Bosons with frustrated hopping on the triangular lattice at fixed chemical potential: moment bootstrap

Each site of the infinite triangular lattice holds any number of bosons, n = b†b. A site has 6 neighbours.
H = Σ_⟨ij⟩ (b_i†b_j + h.c.) + 20 Σ n_i(n_i − 1) − 40 Σ n_i.
Bound e, the lowest energy per site over all particle numbers.

Bounds and proved ranges are rounded outwards (lower ends down, upper ends up). Gaps come from the rounded bounds.

For a first lower bound, dropping (b_i + b_j)†(b_i + b_j) ≥ 0 from every bond leaves 20n(n − 1) − 46n on each site. For n = 0, 1, 2, … this convex function starts 0, −46, −52, −18, 56, so e ≥ −52.

Trial states give the upper bounds −41.74 from a mean-field product with ⟨n⟩ = 1.52 and |⟨b⟩| = 0.82; −41.80 from a product of clusters of 3 sites.

The bootstrap works with the moments of a large periodic lattice's ground state, which stays a ground state when averaged over the space group, complex conjugation and the global phase. Let 1 be a neighbour of site 0, and average over the choices. Then
e = −40⟨n⟩ + 20⟨b†²b²⟩ + 6⟨b₀†b₁⟩.
Minimizing this under constraints that the ground state obeys gives a lower bound. For any operators O, the matrix ⟨O†O′⟩ is positive (positivity), and ⟨[H, O]⟩ = 0 (stationarity). As no O can lower the energy, the matrix G(O, O′) = ½⟨O†[H, O′] + O′†[H, O]⟩ is positive too (stability). For example,
G(b, b) = 40⟨n⟩ − 40⟨b†²b²⟩ − 6⟨b₀†b₁⟩
G(b†, b†) = −40 + 40⟨n⟩ + 40⟨b†²b²⟩ + 6⟨b₀†b₁⟩
G(n, n) = −6⟨b₀†b₁⟩
G(b², b²) = 40⟨b†²b²⟩ − 80⟨b†³b³⟩ − 12⟨b₀†²b₀b₁⟩
G(b†b², b†b²) = −80⟨b†³b³⟩ − 40⟨b†⁴b⁴⟩ − 12⟨b₀†²b₀b₁⟩ − 6⟨b₀†³b₀²b₁⟩
G(b†², b†²) = −80 + 320⟨n⟩ + 440⟨b†²b²⟩ + 80⟨b†³b³⟩ + 24⟨b₀†b₁⟩ + 12⟨b₀†²b₀b₁⟩
G(b, b†b²) = −40⟨b†³b³⟩ − 6⟨b₀†²b₀b₁⟩

The first rung is positivity for the operators 1, b₀², b₀³, and b, b† and n on site 0 and its 6 neighbours. Later rungs add stationarity and stability, which grow with the moments in use, and these groups of operators with their adjoints (not counting any that the first rung has):
hops (12 operators): b_i†b_j, n_j on bonds at site 0
far (24 operators): b within two steps
cubics (62 operators): b_i, n_i b_i, n_i b_j, b_i†b_j² on the hops' bonds
pairs (25 operators): b_i², b_i b_j there
quartics (37 operators): b_i†²b_i², b_i†²b_i b_j, n_i n_j there
integers: ⟨O†(n₀ − m)(n₀ − m − 1)O′⟩ is positive, for m = 0…3 and O of degree 2 or less
Each dual certificate is checked in interval arithmetic. Its residual is controlled by a priori bounds ⟨b†ᵏbᵏ⟩ ≤ 2.2, 2.5, 1.8, 0.52, … for k = 1, 2, …, which follow from G(bᵏ, bᵏ) ≥ 0.

Each row keeps the earlier constraints. Where there was a choice, the first column shows the gap that each candidate would leave, and the best was taken. Gaps to −41.80 are relative to the size of the best trial state's hopping energy, which is 2.08.
gap if added | added | moments | largest matrix | e ≥ | gap | seconds (other candidates excluded)
– | first rung | 9 | 8 | −49.62 | 376% | 0.03
– | stationarity and stability | 14 | 8 | −49.62 | 376% | 0.03
hops 217%, far 376%, cubics 270%, pairs 376%, quartics 169%, integers 202% | quartics | 86 | 45 | −45.31 | 169% | 0.09
hops 71%, far 167%, cubics 76%, pairs 169%, integers 133% | hops | 168 | 57 | −43.28 | 71% | 0.2
far 71%, cubics 65%, pairs 71%, integers 62% | integers | 168 | 57 | −43.09 | 62% | 0.3
far 62%, cubics 57%, pairs 62% | cubics | 406 | 57 | −42.98 | 57% | 1
far 47%, pairs 57% | far | 527 | 57 | −42.77 | 47% | 2
– | pairs | 527 | 57 | −42.77 | 47% | 2
The last rung has 51 stationarity equations. Its gap is 118% without stability, 76%* without quartics, 62% without cubics, 57% without integers, 57% without far, 52% without hops, 48% without stationarity and still 47% without pairs. An asterisk means that the solver stalled short of the optimum, and the entry is the best that was certified with those constraints or some of them.

Some optimal moments of the first and last rungs follow. They are uncertified, and quantities at an optimum use their unrounded values. Extremizing a moment on the last rung, with the energy held below the best trial state's, proves a range for it. A dash marks a first-rung moment that isn't in e.
moment | first rung | last rung | proved range
⟨n⟩ | 1.57 | 1.57 | 1.24 to 1.87
⟨b†²b²⟩ | 0.91 | 1.15 | 0.50 to 1.75
⟨b₀†b₁⟩ | −0.79 | −0.50 | −0.55 to −0.30
⟨n₀n₁⟩ | – | 2.41 | 1.51 to 3.46
⟨b†³b³⟩ | – | 0.03 | 0.0001 to 0.11
At the last optimum, G(b, b†b²)² ≤ G(b, b) G(b†b², b†b²) reads 1.87² ≤ 19.8 × 3.73. The density is strictly between 1 and 2, which excludes a Mott insulator of integer filling. In all, −42.77 ≤ e ≤ −41.80.

With stationarity, stability, quartics, hops and integers added, at other chemical potentials:
coefficient of Σ n | e ≥ | trial state's e | ⟨n⟩
−20 | −20.35 | −20.11 | 0.983 to 1.018
−30 | −30.33 | −30.11 | 0.989 to 1.078
−50 | −61.33 | −60.32 | 1.75 to 2.06
−60 | −81.16 | −80.32 | 1.91 to 2.13